Boundary terms in a cluster bound for the attractive Hubbard model on the orthogonal-dimer chain at n = 1/2

Spin-½ electrons move on an infinite one-dimensional lattice with sites A, B, C and D in each cell. Each cell's bonds, with the far end's cell offset in brackets, are of three types:
  α (sides): A–B, A–C, B–D, C–D, with t = 1
  β (dimers): B–C, with t = 1.5
  γ (dimers): D–A(1), with t = 1.5
Each site has three bonds.

  H = −Σ_bonds t T_ij + Σ_sites U d_i,

with T_ij = Σ_σ (c†_iσ c_jσ + h.c.), n_i = n_i↑ + n_i↓ and d_i = n_i↑ n_i↓. Here U = −8. There are n = 1/2 electrons per site, or 2 per cell, and e is the ground-state energy per site.

Take the cluster A0 B0 C0 D0 A1 B1, with sites numbered 1 to 6 in that order. Sites are named by position, so B1 is site B of cell 1. Which equalities between the means of equivalent operators raise its lower bound on e most, starting from equal weights?

Bounds are rounded outwards (lower ones down, upper ones up). Gaps and percentages come from the printed numbers.

Averaging a ground state over the lattice's symmetries keeps its energy and gives equivalent terms equal means. The equivalent sites are A ~ D and B ~ C. So if a cluster operator h has the same total coefficient, for each type of term, as one cell of H − μ Σ n_i, then 4e − 2μ = ⟨h⟩, which is at least the lowest level λ of h over all sectors of particle number and Sᶻ. Each bound has its own best μ, and a cluster's means refer to a mixture of the lowest states of h with the right density. The cluster has the bonds α 12 13 24 34 56, β 23, γ 45. Equal weights give
  h = −0.8(T_12 + T_13 + T_24 + T_34 + T_56) − 1.5(T_23 + T_45) − (16/3)(d_1 + d_2 + d_3 + d_4 + d_5 + d_6) − μ[(2/3)(n_1 + n_2 + n_3 + n_4 + n_5 + n_6)],
and e ≥ −2.7609 at μ ≈ −4.91. The largest sector has 400 states. Some of the means that should agree are (uncertified)
  d_1 0.047, d_4 0.184, d_5 0.286;
  d_2 0.280, d_3 0.280, d_6 0.012;
  T_12 0.590, T_13 0.590, T_24 0.586, T_34 0.586, T_56 0.263;
  n_1 0.179, n_4 0.536, n_5 0.684;
  n_2 0.779, n_3 0.779, n_6 0.043.

Upper bounds come from trial states. Uncorrelated sites, filled at random so as to minimize just the on-site terms, have energy −2. A BCS state (on-site pair amplitudes up to 0.37) gives e ≤ −2.4259. Matrix-product states of bond dimension 16 and 40 give e ≤ −2.5482 and −2.5484. A gap is the distance from a lower bound to −2.5484, relative to the energy −2 + 2.5484 = 0.5484 gained over the uncorrelated sites.

If operators F and G are equivalent in the lattice, a multiple of F − G may be added to h, and the best one forces ⟨F⟩ = ⟨G⟩. We write P_ij = c†_i↑ c†_i↓ c_j↓ c_j↑ + h.c., Y_ij = Σ_σ (c†_iσ c_jσ + h.c.)(n_i,−σ − n_j,−σ)² and R_kij = c†_k↑ c†_k↓ (c_i↓ c_j↑ + c_j↓ c_i↑) + h.c. For the five types of operator whose means disagree most, among simple ones on up to three orbitals, imposing just the most violated relation gives
  n_3 − n_6, with mean 0.736: e ≥ −2.7083;
  n_2 T_45 − n_6 T_45, with mean 0.583: e ≥ −2.7267;
  n_2 n_5 − n_4 n_6, with mean 0.540: e ≥ −2.7305;
  n_5 − n_1, with mean 0.505: e ≥ −2.7387;
  n_4 T_23 − n_1 T_23, with mean 0.408: e ≥ −2.7369.
Each step below makes such trials and keeps the best, reoptimizing all coefficients. An arrow is a translation, and ~ another symmetry.
step | F | G | their sites | ⟨F⟩, ⟨G⟩ before | both after | lower bound | its rise as a share of the starting gap
1 | n_3 | n_6 | C0 ~ B1 | 0.779, 0.043 | 0.453 | −2.7083 | 25%
2 | n_4 | n_1 | D0 ~ A0 | 0.557, 0.169 | 0.326 | −2.6959 | 5.8%
3 | n_2 | n_3 | B0 ~ C0 | 0.921, 0.485 | 0.652 | −2.6819 | 6.6%
4 | P_56 | P_34 | A1 B1 ~ C0 D0 | 0.371, 0.255 | 0.273 | −2.6767 | 2.4%
5 | T_12 | T_56 | A0 B0 → A1 B1 | 0.693, 0.423 | 0.569 | −2.6664 | 4.8%
6 | d_6 | d_3 | B1 ~ C0 | 0.288, 0.222 | 0.197 | −2.6186 | 22%
7 | Y_56 | Y_34 | A1 B1 ~ C0 D0 | 0.598, 0.331 | 0.448 | −2.6026 | 7.5%
8 | R_546 | R_435 | A1 D0 B1 ~ D0 C0 A1 | 0.186, 0.098 | 0.123 | −2.5992 | 1.6%
9 | T_24 | T_13 | B0 D0 ~ A0 C0 | 0.611, 0.504 | 0.550 | −2.5969 | 1.1%

At step 6 the largest mismatch, 0.124 between Y_56 and Y_12, would have gained 0.0213, against 0.0478 for the one kept. Steps 4, 7 and 8 bring in operators that h did not contain. Rounded to three decimals, the final certificate, at μ = −4.891, adds to h
  2.934(n_3 − n_6) + 0.374(n_4 − n_1) + 0.058(n_2 − n_3) + 0.028(P_56 − P_34) + 0.238(T_12 − T_56) + 4.94(d_6 − d_3) + 0.501(Y_56 − Y_34) + 0.325(R_546 − R_435) + 0.171(T_24 − T_13).
With 0, 1, 2, … electrons the lowest levels are about 0.00, −0.08, −0.605, −0.605, −0.606, −0.35, −0.22, 0.64, 0.83, 3.14, 3.53, 6.52, 7.13. The proved minimum gives e ≥ [−0.6057 − 4.891 × 2]/4 ≥ −2.5970. A separate certificate, not shown, has less rounded coefficients, and its own minimum over all particle numbers gives −2.5969.

Optimizing the weights of H's terms imposes 12 relations and gives −2.5764. Whole families, with S_i the spin at i, X_ij = Σ_σ (c†_iσ c_jσ + h.c.) n_i,−σ and S_ij = ½ c†_i σ c_j + h.c. (σ being the Pauli matrices), add to that:
family | more relations | lower bound | share of that gap closed
+ X_ij | 17 | −2.5671 | 33%
+ S_i·S_j | 6 | −2.5682 | 29%
+ Y_ij | 6 | −2.5684 | 29%
+ T_ij | 2 | −2.5717 | 17%
+ S_k·S_ij | 24 | −2.5720 | 16%
+ R_kij | 24 | −2.5725 | 14%
+ n_k S_i·S_j | 24 | −2.5728 | 13%
+ n_k T_ij | 24 | −2.5732 | 11%
+ n_i n_j | 6 | −2.5733 | 11%
+ d_k S_i·S_j | 24 | −2.5741 | 8.2%
+ n_k n_i n_j | 7 | −2.5741 | 8.2%
+ d_k T_ij | 24 | −2.5746 | 6.4%
+ P_ij | 6 | −2.5747 | 6.1%
+ n_i d_j | 17 | −2.5752 | 4.3%
+ d_i d_j | 6 | −2.5759 | 1.8%
+ the families on up to two orbitals together | 66 | −2.5655 | 39%
The first eight families' largest mismatches at the optimized weights are X_65 0.312 against X_34 0.252; S_2·S_4 −0.026 against S_5·S_6 −0.041; Y_56 0.524 against Y_24 0.439; T_35 0.285 against T_46 0.169; S_4·S_26 −0.012 against S_5·S_26 −0.023; R_245 0.167 against R_645 0.117; n_6 S_2·S_4 −0.016 against n_2 S_5·S_6 −0.026; n_6 T_35 0.179 against n_3 T_46 0.102.
The last row took 3 s from a warm start, and the nine chosen relations reach 84% of its gain over their starting point.

The gap 0.0171 of the best bound splits among the terms of H by the difference of their uncertified means:
term | coefficient per site | mean in the bound | in the best trial state | part of the gap
d_i on A and D | −4 | 0.1359 | 0.1029 | 0.1320
d_i on B and C | −4 | 0.2327 | 0.2725 | −0.1592
T_ij on α bonds | −1 | 0.5964 | 0.5784 | 0.0180
T_ij on β bonds | −0.375 | 0.8920 | 1.0003 | −0.0406
T_ij on γ bonds | −0.375 | 0.4271 | 0.2487 | 0.0669

Result: −2.5655 ≤ e ≤ −2.5484, a gap of 3.1%. The lower bound comes from adding the families on up to two orbitals together, by a separate certificate that is not shown. The best mean-field energy found, −2.4259, is too high by 0.1225 to 0.1396.